Moment bounds for a linear bridge between formally t₂g¹ and t₂g³ ions

The cluster has eight orbitals and eight electrons, with model parameters in eV:
- ion A: orbitals xz, yz and xy at ε = 0.4, with xy raised by 1; U = 4, J = 0.8
- ligand L: orbitals x and y at ε = 0; no interaction
- ion B: orbitals xz, yz and xy at ε = −5.8, with yz raised by 1; U = 4, J = 0.8
Each atom has Σ εᵢnᵢ + U Σ nᵢ↑nᵢ↓, plus Kanamori's (U − 5J/2)nᵢnⱼ − 2J Sᵢ·Sⱼ + J(c†ᵢ↑c†ᵢ↓cⱼ↓cⱼ↑ + h.c.) for each pair of its orbitals. The hopping −t Σσ (c†ᵢσ cⱼσ + h.c.) has t = 0.4 for A(xz)–L(x), A(yz)–L(y), B(xz)–L(x) and B(yz)–L(y).

E(S) is this finite model's lowest energy with total spin S, measured from −11.2 eV, the rounded minimum without hopping. Do high-degree operators on single atoms or bilinears between atoms give the better lower bound?

Bounds are rounded outwards (lower ones down, upper ones up, after a tiny safety margin that can shift even round values). Gaps and percentages come from the printed numbers, and those marked ≤ are rounded up.

Writing n(s) for n electrons with spin s, the interacting atoms have these lowest energies at and near their fillings:
- A: 0(0) at 0; 1(1/2) at 0.4; 2(0) at 4; 2(1) at 2.4
- B: 2(0) at −8.4; 2(1) at −10; 3(1/2) at −9.681; 3(3/2) at −11.6; 4(0) at −7.6; 4(1) at −8.6

Without hopping, a lowest state has 1(1/2) on A, 4(0) on L and 3(3/2) on B, at 0.4 − 11.6. With it, numerical eigenvectors give E(0) ≤ 1.4841, E(1) ≤ −0.2653, E(2) ≤ −0.2637, E(3) ≤ 1.9245 and E(4) ≤ 6.6001. For certified lower bounds we minimize ⟨H⟩ over symmetric moments that make ⟨X†Y⟩ positive semidefinite for X and Y in one list for the whole cluster, in a state annihilated by Σnᵢ − 8, by the total Sᶻ − S and S⁺, and by operators that lead to an impossible sector. The list always has 1, c, c† and the bilinears within each atom.

One route adds the bilinears between atoms, which gives the D, Q and G conditions. The other makes each interacting atom's density matrix positive, and adds the spin-½ parts of its cubic operators c†cc and quintic ones c†c†ccc, with adjoints, in which just one orbital, a hopping one, appears an odd number of times. For example, with A's orbitals numbered in order, the commutator of c₁↑ with that atom's energy is 0.4c₁↑ + 4n₁↓c₁↑ + 1.6n₂↑c₁↑ + 2.4n₂↓c₁↑ − 0.8S⁻₂c₁↓ + 0.8c†₁↓c₂↓c₂↑ + 1.6n₃↑c₁↑ + 2.4n₃↓c₁↑ − 0.8S⁻₃c₁↓ + 0.8c†₁↓c₃↓c₃↑. Sets that were too large or didn't converge for S = 1 are left out.

constraints | moments for each S | seconds | E(1) ≥ | E(2) ≥ | gap/|E(1)|
atomic density matrices | 378, 378 | 0.6 | −0.548 | −0.383 | 107%
those + cubic | 686, 686 | 1.4 | −0.3260 | −0.2673 | 23%
those + cubic + quintic | 3498, 3498 | 49 | −0.3207 | −0.2671 | 21%
DQG | 678, 678 | 1.9 | −0.2677 | −0.2638 | 0.90%
DQG + atomic density matrices | 798, 798 | 2.8 | −0.2676 | −0.2638 | 0.87%

For the triplet, which hopping takes down to −0.265 eV, the atomic route leaves 23 times the gap that DQG does. The trial states put the quintet 1.6 meV above the triplet, and the table proves at least 1.5 meV. These are some uncertified optimal moments for S = 1, each rounded on its own, where a hop is Σσ (c†c + h.c.).

mean of | first row | with cubic | DQG | last row | trial state, symmetrized
electrons in A(xz) | 0.625 | 0.637 | 0.751 | 0.766 | 1.008
electrons in A(yz) | 0.625 | 0.471 | 0.317 | 0.301 | 0.056
electrons in A(xy) | 0.000 | 0.000 | 0.0003 | 0.0003 | 0.0002
electrons in L(x) | 1.875 | 1.933 | 1.959 | 1.960 | 1.973
electrons in L(y) | 1.875 | 1.934 | 1.946 | 1.945 | 1.935
electrons in B(xz) | 1.000 | 1.018 | 1.018 | 1.018 | 1.018
electrons in B(yz) | 1.000 | 1.007 | 1.009 | 1.009 | 1.009
electrons in B(xy) | 1.000 | 1.000 | 1.000 | 1.000 | 1.000
spin squared on A | 1.063 | 0.867 | 0.805 | 0.805 | 0.800
spin squared on B | 3.747 | 3.697 | 3.701 | 3.701 | 3.702
hop A(xz)–L(x) | 0.731 | 0.488 | 0.323 | 0.315 | 0.194
hop A(yz)–L(y) | 0.731 | 0.547 | 0.528 | 0.535 | 0.640
hop L(x)–B(xz) | 0.582 | 0.324 | 0.263 | 0.263 | 0.267
hop L(y)–B(yz) | 0.582 | 0.269 | 0.194 | 0.194 | 0.188
spin product of A and B | −1.323 | −1.232 | −1.238 | −1.238 | −1.238

Scaling every hopping changes the comparison as follows.

S | factor | E(S) ≤ | with cubic | gap | DQG | gap
1 | 0.25 | −0.017073 | −0.0196 | 15% | −0.017097 | 0.14%
1 | 0.5 | −0.06785 | −0.0797 | 17% | −0.06811 | 0.38%
1 | 2 | −0.9981 | −1.245 | 25% | −1.0131 | 1.5%
1 | 4 | −3.6026 | −4.201 | 17% | −3.6488 | 1.3%
2 | 0.25 | −0.017067 | −0.017097 | 0.18% | −0.017069 | ≤0.02%
2 | 0.5 | −0.067765 | −0.06806 | 0.44% | −0.067772 | ≤0.02%
2 | 2 | −0.96776 | −0.9997 | 3.3% | −0.96856 | 0.083%
2 | 4 | −3.1652 | −3.297 | 4.2% | −3.1691 | 0.12%